The 6dσ level of CH⁶⁺ at R = 2.5 bohr

An electron in ℝ³ has H = −½Δ − 6/r_A − 1/r_B in atomic units, with A and B fixed 2.5 apart. In ξ = (r_A+r_B)/2.5 and η = (r_B−r_A)/2.5, 6dσ has axial angular momentum m = 0, 3 nodes in ξ and 2 nodes in η. We enclose the 6dσ eigenvalue E.

Bounds are rounded outwards (lower ones down, upper ones up). Gaps and percentages come from the printed numbers, unless stated otherwise.

At R = 0 the level is the 6d state of charge 7, at −49/72. 4sσ, 5pσ and 6dσ never cross, so at large R they end at −9/8 (n = 4 on A), −18/25 (n = 5 on A) and −1/2 (n = 6 on A), 6dσ with parabolic numbers n₁ = 3, n₂ = 2.

With E = −(8/25)p², 2r_Ar_B(H−E) splits into
X = −∂(ξ²−1)∂ + p²(ξ²−1) − 17.5ξ on ξ > 1 and Y = −∂(1−η²)∂ + p²(1−η²) − 12.5η on |η| < 1.
Let α be X's fourth eigenvalue, and β Y's third. Both grow with p, and they cancel at the p of 6dσ. So any p and λ with α ≥ λ ≥ −β prove E ≥ −(8/25)p², and the reverse inequalities prove the reverse.

For a lower bound take p = 1.47 and λ = −9.2, and put ν = 17.5/2p = 125/21 and x = 2.94(ξ−1). Expand in Laguerre functions, f = e^(−x/2) Σ cₖLₖ(x). X is the diagonal 5.88(k+1/2) − ν(ν−1) − 17.5, plus D†D with D = x d/dx + x/2 − 104/21. D†D is a sum of squares that link neighbouring k. Dropping the squares that reach k ≥ 6 can only lower X + 9.2. It leaves a diagonal tail ≥ 0.441 and this form, exact in the proof and rounded here:
−34.84c₀² − 28.96c₁² − 23.08c₂² − 17.20c₃² − 11.32c₄² − 5.438c₅² + (4.952c₀ + c₁)² + (3.952c₁ + 2c₂)² + (2.952c₂ + 3c₃)² + (1.952c₃ + 4c₄)² + (0.9524c₄ + 5c₅)².
Gaussian elimination, here and below on the exact form, gives the pivots −10.3 (c₀), −9.96 (c₁), −4.09 (c₂), 14.8 (c₃), 1.47 (c₄), 4.13 (c₅). Each negative one counts an eigenvalue under λ, and with 3 negative pivots, α ≥ −9.2.

On series Σ (2l+1)uₗPₗ(η) of Legendre polynomials, Y − 9.2 has the form Σ [(2l+1)(l²+l−21.7)uₗ² + 12.5(l+1)(uₗ−uₗ₊₁)² + 2.1609(l+1)(l+2)(uₗ−uₗ₊₂)²/(2l+3)]. Dropping the squares that reach l ≥ 6 leaves a tail ≥ 20.3 and this symmetric 6×6 band matrix:
l | diagonal | to l+1 | to l+2 | pivot
0 | −7.759 | −12.5 | −1.441 | −7.76
1 | −19.01 | −25 | −2.593 | 1.13
2 | −10.86 | −37.5 | −3.704 | −466
3 | 27.00 | −50 | −4.802 | 38.3
4 | 100.9 | −62.5 | – | 37.4
5 | 158.6 | – | – | 32.0
With 2 negative pivots, β ≥ 9.2 and E ≥ −(8/25)(1.47)² ≥ −0.692.

For an upper bound keep every square, but set the coefficients with k ≥ 6 or l ≥ 6 to zero, which can only raise α and β. At p = 1.45, λ = −9.7 and ν = 175/29, X + 9.7 gives
−35.28c₀² − 29.48c₁² − 23.68c₂² − 17.88c₃² − 12.08c₄² − 6.280c₅² + (5.034c₀ + c₁)² + (4.034c₁ + 2c₂)² + (3.034c₂ + 3c₃)² + (2.034c₃ + 4c₄)² + (1.034c₄ + 5c₅)² + (0.03448c₅)²,
with pivots −9.93 (c₀), −9.65 (c₁), −3.73 (c₂), 17.5 (c₃), 1.20 (c₄), −3.50 (c₅), so α < −9.7. Y − 9.7 gives Σ [(2l+1)(l²+l−22.2)uₗ² + 12.5(l+1)(uₗ−uₗ₊₁)² + 2.1025(l+1)(l+2)(uₗ−uₗ₊₂)²/(2l+3)]:
l | diagonal | to l+1 | to l+2 | pivot
0 | −8.298 | −12.5 | −1.402 | −8.30
1 | −20.58 | −25 | −2.523 | −1.75
2 | −13.49 | −37.5 | −3.604 | 286
3 | 23.30 | −50 | −4.672 | 26.9
4 | 102.0 | −62.5 | – | 8.73
5 | 234.8 | – | – | −346
With 3 negative pivots, β < 9.7 and E < −0.672.

Keeping N Laguerre and L Legendre terms, and tuning p, gives these bounds on E. The spreads are the distances between the two bounds on α, and on β, at the true p.
N | L | α spread | β spread | lower | upper | gap/(−E) | time
0 | 0 | – | – | −1.85 | none | – | 5 ms
5 | 4 | 6 | 3 | −0.806 | −0.627 | 26% | 7 ms
6 | 6 | 0.1 | 0.2 | −0.6855 | −0.6786 | 1.0% | 7 ms
8 | 8 | 8×10⁻¹⁰ | 0.0008 | −0.679404 | −0.679382 | 0.0032% | 8 ms
8 | 10 | 8×10⁻¹⁰ | 4×10⁻⁷ | −0.679383099 | −0.679383086 | 1.9×10⁻⁶% | 10 ms
The first row, with no squares, solves 14p + 8.75/p − 76.5625/p² = 24. With long cuts but one whole group of squares omitted, the bound is −1.20 without 12.5(1−η) (77% too low), −1.07 without D†D (57% too low) and −0.720 without p²(1−η²) (6.0% too low).

Uncertified, the eigenfunctions of X and Y for 6dσ have ⟨ξ⟩ = 2.750, ⟨ξ²⟩ = 12.07, ⟨η⟩ = −0.112 and ⟨η²⟩ = 0.365. So ⟨1/r_A⟩ = (4/5)(2.750 − 0.112)/(12.07 − 0.365) = 0.180, ⟨1/r_B⟩ = (4/5)(2.750 + 0.112)/(12.07 − 0.365) = 0.196. Their unrounded values give ⟨−½Δ⟩ = 0.598 and, by the virial theorem, dE/dR = 0.032.

Going through the components of 6d, cuts that reach a gap of 0.01% before rounding give:
level | ξ, η nodes | p | N | L | E
6dσ | 3, 2 | 1.5 | 7 | 8 | [−0.67941, −0.67938]
6dπ | 3, 1 | 1.4 | 7 | 7 | [−0.64915, −0.64913]
6dδ | 3, 0 | 1.4 | 7 | 6 | [−0.63179, −0.63178]
This proves 6dσ < 6dπ < 6dδ.